Weighted cluster bounds for the spinless t–V model on a chain with hexagons and four sites per cell at n = 1/2

Spinless fermions move on an infinite one-dimensional lattice with sites A, B, C and D in each cell. Each cell's bonds, with the far end's cell offset in brackets, are of five types:
  α: A–B
  β: B–D
  γ: C–D
  δ: A–A(1)
  ζ: D–D(1)
Coordination numbers are 3 for A, 2 for B, 1 for C, and 4 for D.

  H = Σ_bonds [−t T_ij + V q_i q_j],

with T_ij = c†_i c_j + h.c. and q_i = n_i − ½. Here t = 1 and V = −0.5. There are n = 1/2 fermions per site, or 2 per cell, and e is the ground-state energy per site. How well do clusters of 2 to 14 sites bound e from below?

Bounds are rounded outwards (lower ones down, upper ones up). Unless stated otherwise, gaps and percentages come from the printed numbers.

Single bonds. First write H as a sum of two-site operators h.
  α, 1 per cell (1 = A, 2 = B): h = −T_12 − 0.5 q_1 q_2. With N = 0 to 2 fermions the lowest levels are −0.125, −0.875 and −0.125.
  β, 1 per cell (1 = B, 2 = D): the same h as α.
  γ, 1 per cell (1 = C, 2 = D): the same h as α.
  δ, 1 per cell (1 = A, 2 = A): the same h as α.
  ζ, 1 per cell (1 = D, 2 = D): the same h as α.
The minima add, so e ≥ [−0.875 − 0.875 − 0.875 − 0.875 − 0.875]/4 ≥ −1.0938.

Upper bounds come from trial states. Uncorrelated sites, filled at random, have energy 0. A Hartree–Fock state with about equal densities on equivalent sites gives e ≤ −0.62182. Matrix-product states of bond dimension 16, 40 and 100 give e ≤ −0.62398, −0.62474 and −0.62476. A gap is the distance from a lower bound to −0.62476, relative to the energy 0.62476 gained over the uncorrelated sites.

Anderson's clusters. Averaging a ground state over the lattice's symmetries keeps its energy and gives equivalent terms equal means. So if a cluster operator h has the same total coefficient, for each type of term, as one cell of H, then 4e = ⟨h⟩, which is at least the lowest level λ of h over all sectors of particle number. Particle–hole symmetry makes a chemical potential unnecessary. A cluster's means refer to the lowest state of h, or to a mixture if there are several. Several clusters (I, II, …) may share h, and then their λ add. In equal sharing, each of them counts once for every symmetric copy that it has per cell. The table gives the lower bound on e when each total is shared equally, and when the shares are optimized. Sites are named by position, so B1 is site B of cell 1.
row | sites | shape | bonds | largest sector | equal weights | optimized | gap | seconds
(a) | A0 B0 D0; C0 D0 D1; A0 B0 A1 | path; path; path | 1α 1β; 1γ 1ζ; 1α 1δ | 3 | −0.83228 | −0.82840 | 33% | <0.1
(b) | A0 B0 C0 D0; A0 B0 D0 A1; A0 B0 D0 D1 | path; path; path | 1α 1β 1γ; 1α 1β 1δ; 1α 1β 1ζ | 6 | −0.91458 | −0.82839 | 33% | <0.1
(c) | A0 B0 C0 D0; A0 A1 B1 A2; C0 D0 C1 D1 | path; star; path | 1α 1β 1γ; 1α 2δ; 2γ 1ζ | 6 | −0.77427 | −0.77315 | 24% | <0.1
(d) | A0 B0 C0 D0 A1; A0 B0 C0 D0 D1 | path; tree | 1α 1β 1γ 1δ; 1α 1β 1γ 1ζ | 10 | −0.79206 | −0.72796 | 17% | <0.1
(e) | A0 B0 C0 D0 D1; A0 A1 B1 D1 A2 | tree; tree | 1α 1β 1γ 1ζ; 1α 1β 2δ | 10 | −0.74886 | −0.68589 | 9.8% | <0.1
(f) | A0 B0 C0 D0 A1 D1 | tree | 1α 1β 1γ 1δ 1ζ | 20 | −0.71390 | −0.71390 | 14% | <0.1
(g) | A0 B0 C0 D0 A1 B1 D1 | 6-ring, one dangling site | 2α 2β 1γ 1δ 1ζ | 35 | −0.72888 | −0.71248 | 14% | 0.1
(h) | A0 D0 A1 B1 C1 D1 D2 | tree | 1α 1β 1γ 1δ 2ζ | 35 | −0.67858 | −0.67858 | 8.6% | <0.1
(i) | A0 B0 C0 D0 A1 B1 C1 D1 | 6-ring, two dangling sites | 2α 2β 2γ 1δ 1ζ | 70 | −0.71241 | −0.71241 | 14% | <0.1
(j) | A0 D0 A1 B1 C1 D1 A2 D2 | tree | 1α 1β 1γ 2δ 2ζ | 70 | −0.63442 | −0.63442 | 1.5% | <0.1
(k) | A0 B0 C0 D0 A1 B1 C1 D1 A2 | 6-ring, three dangling sites | 2α 2β 2γ 2δ 1ζ | 126 | −0.68430 | −0.66808 | 6.9% | 0.2
(l) | A0 B0 D0 A1 B1 C1 D1 A2 D2 | 6-ring, three dangling sites | 2α 2β 1γ 2δ 2ζ | 126 | −0.66053 | −0.63317 | 1.3% | 0.3
(m) | A0 B0 D0 A1 B1 C1 D1 A2 B2 D2 | two 6-rings, one dangling site | 3α 3β 1γ 2δ 2ζ | 252 | −0.67021 | −0.63248 | 1.2% | 0.3
(n) | A0 D0 A1 B1 C1 D1 A2 B2 D2 A3 | 6-ring, four dangling sites | 2α 2β 1γ 3δ 2ζ | 252 | −0.67093 | −0.63276 | 1.3% | 0.4
(o) | A0 B0 C0 D0 A1 B1 C1 D1 A2 B2 C2 D2 | two 6-rings, three dangling sites | 3α 3β 3γ 2δ 2ζ | 924 | −0.66377 | −0.63181 | 1.1% | 1
(p) | A0 A1 B1 D1 A2 B2 C2 D2 A3 B3 D3 A4 | two 6-rings, three dangling sites | 3α 3β 1γ 4δ 2ζ | 924 | −0.68635 | −0.63206 | 1.2% | 1
(q) | A0 B0 D0 A1 B1 C1 D1 A2 B2 C2 D2 A3 B3 D3 | three 6-rings, two dangling sites | 4α 4β 2γ 3δ 3ζ | 3432 | −0.66142 | −0.63105 | 1.0% | 4
(r) | A0 D0 A1 B1 C1 D1 A2 B2 C2 D2 A3 B3 D3 A4 | two 6-rings, five dangling sites | 3α 3β 2γ 4δ 3ζ | 3432 | −0.66046 | −0.63101 | 1.0% | 14
With equal weights (b), (d), (g), (i), (k), (l), (m), (n), (o), (p), (q) and (r) each lose to some smaller cluster. Optimized, (l) with 9 sites beats every equal-weight row. At equal size, optimized (h) beats (g), (j) beats (i) and (r) beats (q) despite having fewer bonds.

Number the sites as listed, from 1. Row (a) has bonds α 12, β 23 in I, γ 12, ζ 23 in II and α 12, δ 13 in III. Its optimized weights round to
  h on I = −0.5 T_12 − T_23 − 0.25 q_1 q_2 − 0.5 q_2 q_3.
  h on II = −T_12 − T_23 − 0.5 q_1 q_2 − 0.5 q_2 q_3.
  h on III = −0.5 T_12 − T_13 − 0.25 q_1 q_2 − 0.5 q_1 q_3.
With 0, 1, 2, … fermions the lowest levels are about −0.19, −1.009, −1.009, −0.19 on I; −0.25, −1.295, −1.295, −0.25 on II; −0.19, −1.009, −1.009, −0.19 on III. The proved minima give e ≥ [−1.00942 − 1.29473 − 1.00942]/4 ≥ −0.82840.

Row (d) has bonds α 12, β 24, γ 34, δ 15 in I and α 12, β 24, γ 34, ζ 45 in II. Its optimized weights round to
  h on I = −0.88 T_12 − 0.05 T_24 − T_15 − 0.23 q_1 q_2 − 0.13 q_2 q_4 + 0.01 q_3 q_4 − 0.5 q_1 q_5.
  h on II = −0.12 T_12 − 0.95 T_24 − T_34 − T_45 − 0.27 q_1 q_2 − 0.37 q_2 q_4 − 0.51 q_3 q_4 − 0.5 q_4 q_5.
The levels are about −0.21, −1.255, −1.262, −1.262, −1.255, −0.21 on I; −0.41, −1.649, −1.651, −1.651, −1.649, −0.41 on II. The proved minima give e ≥ [−1.26159 − 1.65070]/4 ≥ −0.72808. A separate certificate, not shown, has less rounded coefficients, and its own minima over all particle numbers give −0.72796.

Row (e) has bonds α 12, β 24, γ 34, ζ 45 in I and α 23, β 34, δ 12 25 in II. Its optimized weights round to
  h on I = −0.2 T_12 − 0.93 T_24 − T_34 − T_45 − 0.46 q_1 q_2 − 0.27 q_2 q_4 − 0.5 q_3 q_4 − 0.5 q_4 q_5.
  h on II = −0.8 T_23 − 0.07 T_34 − (T_12 + T_25)/2 − 0.04 q_2 q_3 − 0.23 q_3 q_4 − 0.5(q_1 q_2 + q_2 q_5)/2.
The levels are about −0.43, −1.679, −1.682, −1.682, −1.679, −0.43 on I; −0.19, −1.064, −1.063, −1.063, −1.064, −0.19 on II. The proved minima give e ≥ [−1.68152 − 1.06367]/4 ≥ −0.68630. A separate certificate with less rounded coefficients gives −0.68589.

Row (l) has bonds α 12 45, β 23 57, γ 67, δ 14 48, ζ 37 79. In its certificate, h is the sum over rows of the coefficient times the average of the operators.
operators | equal share | mean at equal shares (uncertified) | optimized coefficient, rounded
T_ij on α bonds, total −1:
  T_12 | 1/2 | 0.64 | −0.03
  T_45 | 1/2 | 0.57 | −0.97
T_ij on β bonds, total −1:
  T_23 | 1/2 | 0.70 | −0.01
  T_57 | 1/2 | 0.37 | −0.99
T_ij on δ bonds, total −1:
  T_14 | 1/2 | 0.50 | −0.5
  T_48 | 1/2 | 0.61 | −0.5
T_ij on ζ bonds, total −1:
  T_37 | 1/2 | 0.36 | −0.53
  T_79 | 1/2 | 0.41 | −0.47
q_i q_j on α bonds, total −0.5:
  q_1 q_2 | 1/2 | −0.09 | −0.05
  q_4 q_5 | 1/2 | −0.07 | −0.45
q_i q_j on β bonds, total −0.5:
  q_2 q_3 | 1/2 | −0.12 | −0.02
  q_5 q_7 | 1/2 | −0.02 | −0.48
q_i q_j on δ bonds, total −0.5:
  q_1 q_4 | 1/2 | −0.05 | −0.25
  q_4 q_8 | 1/2 | −0.08 | −0.25
q_i q_j on ζ bonds, total −0.5:
  q_3 q_7 | 1/2 | −0.02 | −0.4
  q_7 q_9 | 1/2 | −0.02 | −0.1
The terms that leave no choice add −T_67 − 0.5 q_6 q_7.
The levels are about −0.63, −1.87, −2.532, −2.533, −2.528, −2.528, −2.533, −2.532, −1.87, −0.63. The proved minimum gives e ≥ −2.53309/4 ≥ −0.63328. A separate certificate with less rounded coefficients gives −0.63317. Equal weights let ⟨T_23⟩ exceed ⟨T_57⟩ by 0.33, and the optimum brings both to about 0.49.

Reweighting (l) gains 0.02736, or 76% of its gap at equal weights. By the unrounded bounds of separate runs, reweighting only T_ij gives 94% of that gain and only q_i q_j gives 37%.

The gap 0.00841 of (l) splits among the terms of H by the difference of their uncertified means:
term | coefficient per site | mean in the bound | in the best trial state | part of the gap
T_ij on α bonds | −0.25 | 0.67122 | 0.69816 | −0.00674
T_ij on β bonds | −0.25 | 0.49411 | 0.48997 | 0.00104
T_ij on γ bonds | −0.25 | 0.66507 | 0.69347 | −0.00710
T_ij on δ bonds | −0.25 | 0.48484 | 0.44127 | 0.01089
T_ij on ζ bonds | −0.25 | 0.36674 | 0.34467 | 0.00552
q_i q_j on α bonds | −0.125 | −0.10295 | −0.11493 | 0.00150
q_i q_j on β bonds | −0.125 | −0.04483 | −0.04926 | 0.00055
q_i q_j on γ bonds | −0.125 | −0.09621 | −0.11391 | 0.00221
q_i q_j on δ bonds | −0.125 | −0.04469 | −0.03794 | −0.00084
q_i q_j on ζ bonds | −0.125 | −0.00996 | −0.02094 | 0.00137
These approximate parts add up to 0.00840.

Result: −0.63101 ≤ e ≤ −0.62476, a gap of 1.0%. The lower bound comes from row (r), by a separate certificate that is not shown.